Ten spin-½ electrons on Haldane's sphere at 2l = 8 with Coulomb repulsion in graphene's n = 1 level, total spin 0

N = 10 spin-½ electrons share the 9 orbitals of one Landau level on a sphere, a finite shell with l = 4. That is one flux quantum below the value 2l = N − 1 of the ferromagnetic ν = 1 state. With n_m the number of pairs of angular momentum 2l − m (spin triplets for odd m, singlets otherwise), and Haldane's pseudopotentials V_m as coefficients,
H = 0.8534 n₀ + 0.6303 n₁ + 0.5028 n₂ + 0.4033 n₃ + 0.3587 n₄ + 0.3326 n₅ + 0.3165 n₆ + 0.307 n₇ + 0.3026 n₈.
These are the rounded values for 1/r (in units of e²/εℓ) in graphene's n = 1 level (equal parts of n = 0 and n = 1), with r the chord in magnetic lengths ℓ and radius √(7/2). There is no neutralizing background. Bound the lowest energy E with total spin S = 0.

Bounds are rounded outwards (lower ones down, upper ones up), and the certificate's constant down. Gaps come from the printed numbers.

The 9 numbers n_m ≥ 0 sum to 45, of which S(S + 1)/2 + 3N(N − 2)/8 = 30 are triplets. Spread evenly over the pair states they give 23.0025, the mean energy of all 5,292 states with S = S_z = 0. The best S = 0 vector in 1,070 occupation states (70 ms) gives E ≤ 21.8176. Gaps to the upper bound are given as shares of the 1.1849 gained below that mean.

Minimizing ⟨H⟩ over mean n_m, under conditions that every state obeys, bounds E from below. The rank-k density multipole has the square G_k = 10 + 2 Σ R_k(m) n_m ≥ 0, where the 6j symbol in R_k(m) = 9(−1)^m{4 4 8−m; 4 4 k} makes it a polynomial in x = (8 − m)(9 − m)/40 − 1: R₁ = x, R₂ = (120 x² + 3 x − 40)/77. The spin density gives G′_k = 30 + 2 (Σ_triplet − 3 Σ_singlet) R_k n_m ≥ 0. The eight holes form h_m = n_m − (1/9) w_m ≥ 0 pairs in a channel of w_m states, so n₀ ≥ 17/9, n₁ ≥ 5, n₂ ≥ 13/9 and so on.
With G₁ alone, the minimum 20.2521 has n₁ = 35/13, n₂ = 15 and n₃ = 355/13, where R₁ ≈ 0.400, 0.050, −0.250 and G₁ = 0.
With G₁ and G₂ alone, the minimum 21.6564 has n₁ ≈ 16.32, n₂ = 650/99, n₃ ≈ 13.68 and n₈ = 835/99, where R₂ ≈ −0.255, −0.514, −0.432, 1.000 and G₁ = G₂ = 0.
With G₁, …, G₃ alone, the minimum 21.6819 has n₀ ≈ 1.72, n₁ ≈ 16.10, n₃ ≈ 13.90, n₄ ≈ 7.88 and n₈ ≈ 5.40, where R₃ ≈ 0.255, −0.509, 0.318, 0.474, −1.000 and G₁ = G₂ = G₃ = 0.
With G₁, …, G₅ alone, the minimum 21.7106 has n₀ ≈ 1.02, n₁ = 694/39, n₂ ≈ 0.438, n₃ = 476/39, n₄ ≈ 4.82, n₆ ≈ 8.21 and n₈ = 14/27, where R₅ ≈ 0.028, −0.182, 0.421, −0.295, −0.290, 0.432, −1.000 and G₁ = G₂ = G₃ = G₄ = G₅ = 0.
Each row gives the bound, and the multipole that its minimum violates most (relative to its constant term), both from unrounded n_m.
conditions | E ≥ | gap | worst multipole | time
G_k, k ≤ 1 | 20.2521 | 132% | G₂ = −30 | <1 ms
G_k, k ≤ 2 | 21.6564 | 14% | G₃ = −17 | <1 ms
G_k, k ≤ 3 | 21.6819 | 11% | G₅ = −19 | <1 ms
G_k, k ≤ 4 | 21.6819 | 11% | G₅ = −19 | <1 ms
G_k, k ≤ 5 | 21.7106 | 9.0% | G′₂ = −18 | <1 ms
G_k, k ≤ 6 | 21.7300 | 7.4% | G′₂ = −9.1 | <1 ms
all G_k, G′_k | 21.7338 | 7.1% | all ≥ 0 | 2 ms
+ holes | 21.7493 | 5.8% | all ≥ 0 | 2 ms
Onsager's choice, subtracting the potential's own multipole expansion, gives 21.7162 (gap 8.6%).

A rounded certificate for the full linear program subtracts
0.1614 G₁ + 0.0504 G₂ + 0.0008 G₃ + 0.0018 G₅ + 0.0008 G′₂ + 0.0111 h₀ + 0.0061 h₅ − 0.006 (triplets − 30)
from H, leaving the constant −2.312800 and pair energies ≥ 0.534600. So E ≥ 45·0.534600 − 2.312800 ≥ 21.7442. The best trial state's excess of 0.0734 over that sits, by unrounded values, in G₂ (46%), h₅ (18%), G′₂ (18%) and G₅ (9%), with the other 9% in smaller terms. The unrounded certificate, which isn't printed, proves the stronger 21.7493.

For cubic O, O†O + OO† has no three-body part, so it constrains the n_m too. Its positivity for O = a†a†a† (T1: 18 blocks up to 3×3, 20 ms) gives 21.7708 (gap 3.9%). Adding O = a†a†a (T2: 24 blocks up to 9×9, 60 ms) gives 21.8083 (gap 0.78%). In all, 21.8083 ≤ E ≤ 21.8176, with the lower bound from the run with T2, whose own certificate isn't printed.

The mean n_m at each optimum, and the structure factor from all the unrounded n_m (uncertified):
m | x | spread evenly | linear program | + T1, T2 | best trial
0 | 0.80 | 5.67 | 1.89 | 2.08 | 1.90
1 | 0.40 | 12.50 | 14.48 | 14.56 | 15.06
2 | 0.05 | 4.33 | 4.07 | 4.39 | 4.39
3 | −0.25 | 9.17 | 12.11 | 9.49 | 8.78
4 | −0.50 | 3.00 | 3.22 | 4.68 | 4.74
5 | −0.70 | 5.83 | 2.33 | 4.09 | 4.50
6 | −0.85 | 1.67 | 3.99 | 3.15 | 3.26
7 | −0.95 | 2.50 | 1.07 | 1.86 | 1.66
8 | −1.00 | 0.33 | 1.82 | 0.69 | 0.70
G_k/10 for k = 1, …, 8, linear program: 0, 0, 0, 0.88, 0, 0.25, 0.52, 1.48.
+ T1, T2: 0.00, 0.05, 0.20, 0.39, 0.32, 0.49, 0.80, 1.00.
Best trial: 0.00, 0.07, 0.15, 0.25, 0.38, 0.56, 0.77, 1.02.

The same conditions, spin by spin:
S | E ≥ | E ≤
0 | 21.8083 | 21.8176
1 | 21.8008 | 21.8285
2 | 21.7864 | 21.8514
3 | 21.7718 | 21.8896
4 | 21.7603 | 21.9509
No spin is excluded for the ground state. A Zeeman term −B S_z forces S = 4 when B > 0.1791.